Energy bounds for the spin-1 Heisenberg chain with silver-mean bonds

An infinite chain has spins Sₙ of length 1 (ħ = 1). A bond of type A adds Sₙ·Sₙ₊₁ to H, and one of type B adds 0.25 Sₙ·Sₙ₊₁. The letters are those of the infinite word that A → AAB, B → A generates. Bound the ground-state energy per site, e.

Bounds are rounded outwards (lower ones down, upper ones up). Gaps come from the printed bounds.

The word begins AABAABAAABAABAAABAABAABA. The letter counts transform by [[2, 1], [1, 0]], with leading eigenvalue 1 + √2, so A and B have frequencies √2/2 and (2 − √2)/2. Counting longer words in the substituted ones gives theirs likewise. Share each term equally among the windows of three spins that hold it. H is the sum of the windows' operators, so e is at least the mean of their lowest levels.

bonds | frequency | operator | lowest level
AA | −1 + √2 | 0.5 S₁·S₂ + 0.5 S₂·S₃ | −1.5
AB | (2 − √2)/2 | 0.5 S₁·S₂ + 0.125 S₂·S₃ | −1.0437
BA | (2 − √2)/2 | 0.125 S₁·S₂ + 0.5 S₂·S₃ | −1.0437

So e ≥ −1.2328.

On four spins equal shares give −1.2440. Shares may depend on the word, if they still add up along the chain. These optimized and rounded ones do better:

bonds | frequency | operator | lowest level
AAA | (−4 + 3√2)/2 | 0.35 S₁·S₂ + 0.3 S₂·S₃ + 0.35 S₃·S₄ | −1.5713
AAB | (2 − √2)/2 | 0.35 S₁·S₂ + 0.55 S₂·S₃ + 0.05 S₃·S₄ | −1.4350
ABA | (2 − √2)/2 | 0.1 S₁·S₂ + 0.15 S₂·S₃ + 0.1 S₃·S₄ | −0.5280
BAA | (2 − √2)/2 | 0.05 S₁·S₂ + 0.55 S₂·S₃ + 0.35 S₃·S₄ | −1.4350

So e ≥ −1.1859.

On five spins equal shares give −1.1870. These optimized and rounded ones do better:

bonds | frequency | operator | lowest level
AAAB | (−4 + 3√2)/2 | 0.4 S₁·S₂ + 0.5 S₂·S₃ + 0.6 S₃·S₄ + 0.15 S₄·S₅ | −2.4128
AABA | (2 − √2)/2 | 0 | 0
ABAA | (2 − √2)/2 | 0 | 0
BAAA | (−4 + 3√2)/2 | 0.1 S₁·S₂ + 0.6 S₂·S₃ + 0.5 S₃·S₄ + 0.4 S₄·S₅ | −2.3654
BAAB | 3 − 2√2 | 0.1 S₁·S₂ + S₂·S₃ + S₃·S₄ + 0.15 S₄·S₅ | −3.2997

So e ≥ −1.1459.

From above, cut the chain into blocks in symmetrized ground states, so that cut bonds average to zero. For example, open blocks have ground energies −2.000 for A, −0.500 for B, −4.646 for AAA, −3.387 for AAB and −4.044 for ABA. Optimized cuts give e ≤ −0.853 for blocks of up to 2 spins, −1.078 for 4, −1.093 for 6, −1.100 for 8 and −1.106 for 10. With up to six, the main blocks are AAA (48.5% of the spins), AABAA (30.2%) and AA (21.3%). After 8 substitutions A and B become blocks of 1393 and 577 spins that tile the chain with the frequencies of A and B. On them, matrix-product states of bond dimension 16 have energies of at most −1563.51 and −648.02, so the mean energy over the mean length gives e ≤ −1.122.

In the optimized lower bounds below, each window may pass to the next any operator on their common spins, which can beat the shares printed above. A gap is the distance to −1.122, as a fraction of |e| ≈ 1.122.

spins | words | equal shares | gap | optimized | gap | time
3 | 3 | −1.2328 | 9.9% | −1.2328 | 9.9% | 0.2 s
4 | 4 | −1.2440 | 11% | −1.1853 | 5.6% | 0.3 s
5 | 5 | −1.1870 | 5.8% | −1.145 | 2.0% | 0.8 s
6 | 6 | −1.191 | 6.1% | −1.145 | 2.0% | 3 s

Hence −1.145 ≤ e ≤ −1.122. The lower bound comes from the optimized windows of five spins in this table, by a separate certificate that is not printed.